Josephson array at offset charge 1/2 on the honeycomb bilayer: moment bootstrap

On the infinite honeycomb bilayer (one layer directly above the other), each site has a phase θ and an integer charge n = −i∂/∂θ. A site has 3 in-plane bonds and 1 interlayer bond. With ν = n − 1/2 and θ_ij = θ_i − θ_j,
H = ½ Σ ν_i² − (1/8) Σ_in-plane cos θ_ij − (3/8) Σ_interlayer cos θ_ij.
Bound the ground-state energy per site, e.

Bounds and proved ranges are rounded outwards (lower ends down, upper ends up). Gaps come from the rounded bounds.

A first lower bound is an uncertainty relation. Let C + iS = (1/8) Σ_in-plane exp i(θ − θ_j) + (3/8) exp i(θ − θ_interlayer) around a site, so that C² + S² ≤ 9/16. For A = ν − i(2/3)S, A†A ≥ 0 reads ν² ≥ (2/3)C − (4/9)S². A site's energy is at least ½ν² − ½C ≥ (2/9)C² − (1/6)C − 1/8, so e ≥ −5/32. Using instead ν² ≥ 1/4 and C ≤ 3/4 gives −1/4.

Trial states give the upper bounds −0.0064 from a mean-field product with ⟨n⟩ = 0.50 and |⟨exp iθ⟩| = 0.67; −0.0190 from a product of clusters of 4 sites.

The bootstrap works with the moments of a large periodic lattice's ground state, which stays a ground state when averaged over the space group, complex conjugation, the global phase and (θ, ν) → (−θ, −ν). Let 1 be a neighbour of site 0 across an in-plane bond and 2 be a neighbour across an interlayer bond, with a prime for another such neighbour, and average over the choices. Products are Weyl-ordered. Then
e = ½⟨ν²⟩ − (3/16)⟨cos(θ₀ − θ₁)⟩ − (3/16)⟨cos(θ₀ − θ₂)⟩.
Minimizing this under constraints that the ground state obeys gives a lower bound. For any operators O, the matrix ⟨O†O′⟩ is positive (positivity), and ⟨[H, O]⟩ = 0 (stationarity). As no O can lower the energy, the matrix G(O, O′) = ½⟨O†[H, O′] + O′†[H, O]⟩ is positive too (stability). For example,
⟨[H, ν₀ exp i(θ₀ − θ₁)]⟩ = −1/16 − (1/8)⟨cos(θ₁ − θ₁′)⟩ − (3/16)⟨cos(θ₁ − θ₂)⟩ − ⟨ν₀ν₁ cos(θ₀ − θ₁)⟩ + ⟨ν₀² cos(θ₀ − θ₁)⟩ + (1/16)⟨cos(2θ₀ − 2θ₁)⟩ + (1/8)⟨cos(2θ₀ − θ₁ − θ₁′)⟩ + (3/16)⟨cos(2θ₀ − θ₁ − θ₂)⟩ = 0
⟨[H, ν₀ exp i(θ₀ − θ₂)]⟩ = −3/16 − (3/16)⟨cos(θ₁ − θ₂)⟩ − ⟨ν₀ν₂ cos(θ₀ − θ₂)⟩ + ⟨ν₀² cos(θ₀ − θ₂)⟩ + (3/16)⟨cos(2θ₀ − 2θ₂)⟩ + (3/16)⟨cos(2θ₀ − θ₁ − θ₂)⟩ = 0
G(ν, ν) = (3/16)⟨cos(θ₀ − θ₁)⟩ + (3/16)⟨cos(θ₀ − θ₂)⟩
G(exp(iθ), exp(iθ)) = 1/2
G(ν exp(iθ), ν exp(iθ)) = 1/8 + (3/2)⟨ν²⟩ + (3/16)⟨cos(θ₀ − θ₁)⟩ + (3/16)⟨cos(θ₀ − θ₂)⟩
G(exp(iθ), ν exp(iθ)) = 1/4 + ⟨ν²⟩

The first rung is positivity for the operators 1, ν₀, and ν_j and exp ±iθ_0j for the 4 neighbours j of site 0. Later rungs add stationarity and stability, which grow with the moments in use, and these groups of operators (not counting any that the first rung has):
phases (29 operators): exp iθ within three steps
far (33 operators): ν and exp iθ_ij on bonds with an end within one step
two-step (30 operators): exp iθ_ik for two-step paths ijk that contain site 0
doubles (44 operators): exp 2iθ_ij on bonds at site 0, and exp ±i(θ_ji + θ_jk) for paths ijk that contain site 0
kicks (26 operators): exp iθ_i times 1, ν_i, ν_j or exp iθ_ij on the same bonds
currents (16 operators): ν_i exp ±iθ_ij there
integers: ⟨O†N(N − 1)O′⟩ is positive for phase factors O, as N = n₀ or n₀ + n_j is a whole number
Each dual certificate is checked in interval arithmetic. Its residual is controlled by a priori bounds from ⟨ν²⟩ ≤ 1.0, which holds because e is at most the energy of n = 0.

Each row keeps the earlier constraints. Where there was a choice, the first column shows the gap that each candidate would leave, and the best was taken. Gaps to −0.0190 are relative to the best trial state's gain over the state n = 0, which is 1/8 + 0.0190 = 0.1440.
gap if added | added | moments | largest matrix | e ≥ | gap | seconds (other candidates excluded)
– | first rung | 13 | 14 | −0.1229 | 72% | 0.01
phases 72%, far 65%, two-step 59%, doubles 51%, kicks 43%, currents 44%, integers 63%, stationarity 72%, stability 72% | kicks | 40 | 26 | −0.0816 | 43% | 0.02
phases 40%, far 43%, two-step 42%, doubles 43%, currents 43%, integers 31%, stationarity 42%, stability 43% | integers | 75 | 26 | −0.0637 | 31% | 0.05
phases 25%, far 30%, two-step 30%, doubles 31%, currents 24%, stationarity 27%, stability 28% | currents | 77 | 30 | −0.0534 | 24% | 0.05
phases 17%, far 19%, two-step 18%, doubles 22%, stationarity 23%, stability 24% | phases | 116 | 50 | −0.0433 | 17% | 0.08
far 17%, two-step 16%, doubles 16%, stationarity 17%, stability 17% | two-step | 234 | 60 | −0.0414 | 16% | 0.1
far 15%, doubles 15%, stationarity 15%, stability 16% | doubles | 361 | 104 | −0.0410 | 15% | 0.2
far 15%, stationarity 15%, stability 15% | stationarity | 361 | 104 | −0.0406 | 15% | 0.3
far 15%, stability 15% | far | 476 | 137 | −0.0400 | 15% | 0.5
– | stability | 757 | 137 | −0.0396 | 14% | 2
The last rung has 77 stationarity equations. Its gap is 30% without integers, 17% without currents, 15% without two-step, 15% without doubles, 15% without far, 15% without stability, 15% without stationarity, 15% without kicks and 15% without phases.

Some optimal moments of the first and last rungs follow. They are uncertified, and quantities at an optimum use their unrounded values. Extremizing a moment on the last rung, with the energy held below the best trial state's, proves a range for it. A dash marks a first-rung moment that isn't in e.
moment | first rung | last rung | proved range
⟨ν²⟩ | 0.14 | 0.30 | 0.27 to 0.38
⟨cos(θ₀ − θ₁)⟩ | 0.49 | 0.47 | 0.28 to 0.54
⟨cos(θ₀ − θ₂)⟩ | 0.54 | 0.55 | 0.40 to 0.61
⟨ν₀ν₁⟩ | – | −0.04 | −0.13 to 0.07
⟨cos(2θ₀ − 2θ₁)⟩ | – | 0.03 | −0.07 to 0.12
At the last optimum, G(exp(iθ), ν exp(iθ))² ≤ G(exp(iθ), exp(iθ)) G(ν exp(iθ), ν exp(iθ)) reads 0.555² ≤ 0.500 × 0.774. In all, −0.0396 ≤ e ≤ −0.0190.

With kicks, integers, currents, phases and two-step added, at other Josephson couplings:
factor | e ≥ | trial state's e | ⟨ν²⟩
1/4 | 0.0901 | 0.0960 | 0.249 to 0.281
1/2 | 0.050 | 0.063 | 0.249 to 0.330
2 | −0.259 | −0.218 | 0.28 to 0.67
4 | −0.772 | −0.729 | 0.42 to 0.95